The best shape of cluster for the depleted Kondo model on the dice lattice at n = 1

Spin-½ electrons move on an infinite two-dimensional lattice with sites A, B and C in each cell. Each site i of kind B or C also has a localized spin ½, labelled i′. Each cell's bonds, with the far end's cell offset in brackets, are A–B, B–A(1,0), C–A(1,0), B–A(0,1), C–A(0,1), C–A(1,1). Coordination numbers are 6 for A, and 3 for B and C.

  H = −Σ_bonds t T_ij + Σ_sites J_K S_i·S_i′,

with T_ij = Σ_σ (c†_iσ c_jσ + h.c.) and S_i the spin at i. Here t = 1; J_K = 0 on A; J_K = 2 on B and C. There is n = 1 electron per site, and e is the ground-state energy per site.

Which of these clusters of five sites gives the highest lower bound on e? Sites are named by position, so B10 is site B of cell (1,0).
  (a) A00 B00 A01 B01 A10
  (b) A00 B00 C00 A01 B01
  (c) A01 B01 A10 B10 A11
  (d) B00 C00 A01 B10 A11
  (e) B01 C01 C10 A11 B11
  (f) A00 B00 C00 A01 A10
  (g) B00 C00 A01 B01 A10

Bounds are rounded outwards (lower ones down, upper ones up). Gaps come from the printed numbers.

Averaging a ground state over the lattice's symmetries keeps its energy and gives equivalent terms equal means. The equivalent sites are B ~ C. So if a cluster operator h has the same total coefficient, for each type of term, as one cell of H, then 3e = ⟨h⟩, which is at least the lowest level λ of h over all sectors of particle number and Sᶻ. Particle–hole symmetry makes a chemical potential unnecessary. A cluster's means refer to the lowest state of h, or to a mixture if there are several. A cell has six bonds, so with the sites numbered as listed, equal weights are:
cluster | bonds | shape | weight of a bond | of a site (A, B)
(a) | 12 23 25 34 | tree | 3/2 | 1/3, 1
(b) | 12 24 34 45 | tree | 3/2 | 1/2, 2/3
(c) | 12 25 34 45 | path | 3/2 | 1/3, 1
(d) | 13 23 25 45 | path | 3/2 | 1/2, 2/3
(e) | 14 24 34 45 | star | 3/2 | 1, 1/2
(f) | 12 24 25 34 35 | 4-ring, one dangling site | 6/5 | 1/3, 1
(g) | 13 15 23 25 34 | 4-ring, one dangling site | 6/5 | 1/2, 2/3

Upper bounds come from trial states. Uncorrelated sites, filled at random so as to minimize just the on-site terms, have energy −1. A Fermi sea among frozen local spins (a net spin of 0.17 per site) gives e ≤ −1.6636. Separate strips holding 7/9 of the bonds, in matrix-product states of bond dimension 120, give e ≤ −1.7907. A gap is the distance from a lower bound to −1.7907, relative to the energy −1 + 1.7907 = 0.7907 gained over the uncorrelated sites.

N lists the particle numbers in one optimal mixture, with uncertified probabilities.
cluster | equal weights | optimized weights | gap | N | seconds
(a) | −2.7190 | −2.4072 | 78% | 3 (0.240), 4 (0.190), 5 (0.379), 6 (0.190), others (0.001) | 0.4
(b) | −2.9228 | −2.7145 | 117% | 5 | 0.6
(c) | −2.8165 | −2.7695 | 124% | 4 (0.25), 5 (0.50), 6 (0.25) | 0.2
(d) | −3.0067 | −2.8389 | 133% | 5 | 0.5
(e) | −2.6397 | −2.6397 | 107% | 5 | 0.4
(f) | −2.3791 | −2.2972 | 64% | 4 (0.25), 5 (0.50), 6 (0.25) | 0.3
(g) | −2.5614 | −2.4203 | 80% | 3 (0.01), 4 (0.04), 5 (0.90), 6 (0.04), 7 (0.01) | 0.7

Cluster (f) is best either way. Reweighting helps (a) most, by 0.3118.

The weights of (d) round to
  h = −1.01(T_13 + T_45)/2 − 4.99(T_23 + T_25)/2 + 0.29(S_1·S_1′ + S_4·S_4′)/2 + 3.71 S_2·S_2′.
With 0, 1, 2, … electrons the lowest levels are about 0.00, −5.20, −7.38, −7.93, −8.40, −8.516, −8.40, −7.93, −7.38, −5.20, 0.00. The proved minimum gives e ≥ −8.5165/3 ≥ −2.8389.

The weights of (a) round to
  h = −4(T_12 + T_25)/2 − 2 T_23 + 4 S_2·S_2′.
The levels are about 0.00, −5.27, −7.221, −7.221, −7.221, −7.221, −7.221, −7.221, −7.221, −5.27, 0.00. The proved minimum gives e ≥ −7.2215/3 ≥ −2.4072.

For (f), h is the sum over rows of the coefficient times the average of the operators.
operators | equal share | mean at equal shares (uncertified) | optimized coefficient, rounded
T_ij, total −6:
  T_12 | 1/5 | 1.47 | −0.9
  T_24, T_25 | 2/5 | 0.76 | −3.34
  T_34, T_35 | 2/5 | 1.08 | −1.76
S_i·S_i′ on B and C, total 4:
  S_2·S_2′ | 1/2 | −0.19 | 3.02
  S_3·S_3′ | 1/2 | −0.29 | 0.98
The levels are about 0.00, −4.01, −6.02, −6.79, −6.892, −6.892, −6.892, −6.79, −6.02, −4.01, 0.00. The proved minimum gives e ≥ −6.8916/3 = −2.2972. Equal weights let ⟨T_12⟩ exceed ⟨T_24⟩ by 0.71, and the optimum brings both to about 0.96.

The gap 0.5065 of (f) splits among the terms of H by the difference of their uncertified means:
term | coefficient per site | mean in the bound | in the best trial state | part of the gap
T_ij | −2 | 0.957 | 0.586 | 0.742
S_i·S_i′ on B and C | 4/3 | −0.287 | −0.463 | −0.235

Two shapes can share H, each adding its own λ. Pairing (f) with (a), (b), (c), (d), (e) or (g) gains nothing at this precision.

Result: −2.2972 ≤ e ≤ −1.7907, a gap of 64%. The lower bound comes from cluster (f), as worked above. The best mean-field energy found, −1.6636, is too high by 0.1271 to 0.6336.

With J_K tripled, the optimized bounds become (a) −3.5087, (b) −3.7879, (c) −3.7657, (d) −3.7882, (e) −4.1079, (f) −3.5058 and (g) −3.7115, so the lead is unchanged.